Zero-point energy of ¹³⁸Ba¹¹B from local energies

The ⁴Σ⁻ state of ¹³⁸Ba¹¹B, not rotating and with electron spin ignored, is modelled in cm⁻¹ on the whole line by

H = −1.654 d²/dx² + V, V = 22850y² − 100y³ + 500y⁴, y = 1 − e⁻ˣ < 1.

Here x = 1(r − 2.562) for a bond length r in Å, and the reduced mass 10.195 u gives the kinetic coefficient K = 1.654. V was fitted to B3LYP/def2-TZVPP energies from 2.23 to 3.06 Å (rms error 10 cm⁻¹ about its unrounded minimum) and made to keep a single well outside that range; the rounded numbers define H.

Enclose the lowest eigenvalue E₀, and test the spectroscopic formulas for ¹³⁸Ba¹¹B against it. All claims are about this model, not about experiment.

Bounds, including any figure marked "at least", are rounded outwards (lower ones down, upper ones up). Slacks and percentages come from the printed numbers.

Expanding, V = 22850(x² − 1.004x³ + 0.6118x⁴ + …). Perturbation theory then gives levels Y₀₀ + ωₑ(v + ½) − ωₑxₑ(v + ½)², with ωₑ = 2√(1.654·22850) = 388.8130656, ωₑxₑ = 1.6106283 and Dunham's constant Y₀₀ = 0.0144701.

A Morse curve D(y − η)² has levels (2v + 1)√(KD)(1 − η) − K(v + ½)². With D = 22848.8 and η = 9×10⁻⁶, V minus that curve is about −1.851×10⁻⁶ + 0.4113y + 1.2y² − 100y³ + 500y⁴, which is at least −0.009 (lowest at y = −0.031). So

E₀ ≥ √(1.654·22848.8)·0.999991 − 1.654/4 − 0.009 ≥ 193.977.

For A = d/dx + W(y), H = K A†A + U with U = V − KW² + K(1 − y)dW/dy, so E₀ ≥ min U. A linear W repeats the Morse comparison. A term wy² in W would cancel the −100y³ at w ≈ −0.257, and keeps U bounded below for |w| < √(500/1.654) = 17.4. Take

W = −0.50219 + 117.55y − 0.26y²,
U ≈ 194.0106 − 0.008487y − 4.548y² + 1.102y³ + 499.9y⁴.

U has minima 194.0005 at y = −0.068 and 194.0000 at y = 0.067, so E₀ ≥ 193.999. That removes 53% of the Morse bound's slack. It is still 0.019 under the best upper bound below, 194.0182583. In an uncertified grid solution the discarded K⟨A†A⟩ accounts for under 10⁻⁵ cm⁻¹, and the rest is the mean of U above the bound.

From above, take φ = exp(−117.1x − 117.6e⁻ˣ). Integrating by parts, 235.2⟨yⁿ⁺¹⟩ = (1 − n)⟨yⁿ⟩ + n⟨yⁿ⁻¹⟩, so ⟨y⟩ = 0.004252, ⟨y²⟩ = 0.00425170068, ⟨y³⟩ = 1.8077×10⁻⁵ and ⟨y⁴⟩ = 5.40772×10⁻⁵. The kinetic energy is 1.654·117.1/2, and

E₀ ≤ ⟨H⟩ ≈ 96.8417000 + 97.1513605 − 0.0018077 + 0.0270386, at most 194.018292.

The local energy Hφ/φ ≈ 194.097 − 24.42y² − 100y³ + 500y⁴ has variance σ² = 0.019789. Also V ≥ 22850y² − 1, which puts E₁ above 578.4. Temple's inequality, E₀ ≥ ⟨H⟩ − σ²/(E₁ − ⟨H⟩), then lowers ⟨H⟩ by 0.019789/(578.4 − 194.018292) ≈ 0.0000515, to E₀ ≥ 194.018239.

Now multiply φ by a polynomial F(y). Any positive ψ gives Barta's bound E₀ ≥ min Hψ/ψ, which is the factorization with W = −ψ′/ψ; a linear program chooses F for it. Temple's bound uses the F of lowest energy (Ritz's). Each slack is the distance below 194.0182583, relative to the anharmonic shift |E₀ − ωₑ/2| = 0.388.

degree ≤ | Barta | slack | Temple | slack | Ritz (upper) | time
0 | 192.96 | 273% | 194.018239 | 0.0050% | 194.018292 | 200 ms
2 | 193.963 | 14% | 194.018240 | 0.0047% | 194.0182655 | 400 ms
4 | 194.003 | 3.9% | 194.0182581 | 5.2×10⁻⁵% | 194.0182583 | 500 ms
6 | 194.01808 | 0.046% | 194.0182582 | 2.6×10⁻⁵% | 194.0182583 | 800 ms
8 | 194.0182553 | 0.00077% | 194.0182582 | 2.6×10⁻⁵% | 194.0182583 | 1.3 s

Barta's certificate for degree ≤ 4 is F = 1 + 0.00224y + 0.0264y² + 0.107y³ + 0.022y⁴. Its local energy dips to 194.0035 at y = −0.065 and 194.0034 at y = 0.060, while φ has an rms width of 0.065 in y. Sturm's theorem shows that neither F nor (H − 194.003)(Fφ)/φ has a root with y ≤ 1.

Barta's bound passes Temple's for φ alone at degree 8. For ¹³⁸Ba¹¹B the best enclosure is 194.0182582 ≤ E₀ ≤ 194.0182583 cm⁻¹. Hence ωₑ/2 = 194.407 is too high by at least 0.38, ωₑ/2 − ωₑxₑ/4 = 194.0039 is too low by at least 0.014 and ωₑ/2 − ωₑxₑ/4 + Y₀₀ = 194.0183458 is too high by at least 8.7×10⁻⁵.

Gaps and ratios use the printed bounds unless stated. Intermediate decimals and uncertified values are each rounded from full precision. The final lower bound is the table's at degree 6, and the worked certificates are lower rungs.